Model of an ion on its carrier and first blue sideband: third level of a sector

A doublet (σz = ±1, σ₊ = σ₋† = |↑⟩⟨↓|) couples to an untruncated oscillator a. In units of a's quantum,
H = a†a + 0.25σz + 0.5(σ₊ + σ₋) + 1.5(a†σ₊ + aσ₋).
Enclose the third-lowest eigenvalue E among the states that H connects to |0,↑⟩ (no quanta).

Bounds are rounded outwards (lower ones down, upper ones up). Gaps come from the printed numbers.

aσ₋ annihilates |0,↑⟩, and σ₋ and a†σ₊ alternately generate |0,↑⟩, |0,↓⟩, |1,↑⟩, |1,↓⟩, |2,↑⟩, …. In this chain d(n) = ⟨n|H|n⟩ and β(n) = ⟨n−1|H|n⟩², counting sites from 0.
|j,↑⟩: d(2j) = j + 0.25, β(2j) = 2.25j.
|j,↓⟩: d(2j+1) = j − 0.25, β(2j+1) = 0.25.
Thus d = 0.25, −0.25, 1.25, 0.75, 2.25, 1.75, 3.25, 2.75, … and β = 0, 0.25, 2.25, 0.25, 4.5, 0.25, 6.75, 0.25, ….

For any weight q > 0, a link can lower the energy by at most qψ(n)² + (β/q)ψ(n−1)², by a completed square. So H ≥ diag R, with R(n) = d(n) − q(n) − β(n+1)/q(n+1) and q(0) = 0. For the tail, q(2j) = 0.9j and q(2j+1) = 0.4 give
R(2j) = j + 0.25 − 0.9j − 0.625 = 0.1j − 0.375,
R(2j+1) = j − 0.25 − 0.4 − 2.5 = j − 3.15.
Beyond site 11, R(n) ≥ R(12) = 0.225 ≥ x = −0.239, so there the pivots of H − x, eliminated inwards by p(n) = d(n) − x − β(n+1)/p(n+1), are at least q(n). From q(12) = 5.4, rounding down:
p(11): 4.989 − 13.5/5.4 → 2.489
p(10): 5.489 − 0.25/2.489 → 5.388
p(9): 3.989 − 11.25/5.388 → 1.901
p(8): 4.489 − 0.25/1.901 → 4.357
p(7): 2.989 − 9/4.357 → 0.923
p(6): 3.489 − 0.25/0.923 → 3.218
p(5): 1.989 − 6.75/3.218 → −0.109
p(4): 2.489 + 0.25/0.109 → 4.782
p(3): 0.989 − 4.5/4.782 → 0.047
p(2): 1.489 − 0.25/0.047 → −3.831
p(1): −0.011 + 2.25/3.831 → 0.576
p(0): 0.489 − 0.25/0.576 → 0.054
With two negative pivots, Sylvester's law of inertia allows at most two levels below x, so E ≥ −0.239.

Cutting the chain after site 11 can only raise each level (Ritz). At x = −0.237, rounding up:
p(11): 4.987 → 4.987
p(10): 5.487 − 0.25/4.987 → 5.437
p(9): 3.987 − 11.25/5.437 → 1.918
p(8): 4.487 − 0.25/1.918 → 4.357
p(7): 2.987 − 9/4.357 → 0.922
p(6): 3.487 − 0.25/0.922 → 3.216
p(5): 1.987 − 6.75/3.216 → −0.111
p(4): 2.487 + 0.25/0.111 → 4.74
p(3): 0.987 − 4.5/4.74 → 0.038
p(2): 1.487 − 0.25/0.038 → −5.091
p(1): −0.013 + 2.25/5.091 → 0.429
p(0): 0.487 − 0.25/0.429 → −0.095
Three are negative, so E < −0.237.

Likewise, with more digits and enough sites to converge, for levels 1 to 4:
level | uncoupled | lower | upper
1 | −0.25 | −1.3735 | −1.3734
2 | 0.25 | −0.8185 | −0.8184
3 | 0.75 | −0.2382 | −0.2381
4 | 1.25 | 0.3389 | 0.3390
Levels 1 and 2 stay at least 0.554 apart.

Levels 2 to 4 have the mean spacing D ≈ 0.579. Each row is a separate certificate, whose pivots keep more digits than the worked ones.
last site kept | lower (pivots) | upper (chain cut there) | gap/D | time
2 | −2.15 (tail) | 2.22 | 7.5 | 2 ms
4 | −1.15 (tail) | 0.35 | 2.6 | 2 ms
6 | −0.36 | −0.14 | 0.38 | 3 ms
8 | −0.267 | −0.233 | 0.059 | 3 ms
11 | −0.238190 | −0.238136 | 9.3e-5 | 3 ms
14 | −0.238174856 | −0.238174820 | 6.2e-8 | 3 ms
(tail): set by the least R further out.

The uncertified eigenvector's largest weights are 44% on |2,↓⟩, 29% on |3,↑⟩ and 11% on |1,↓⟩, with ⟨a†a⟩ ≈ 2.33 and ⟨σz⟩ ≈ −0.285.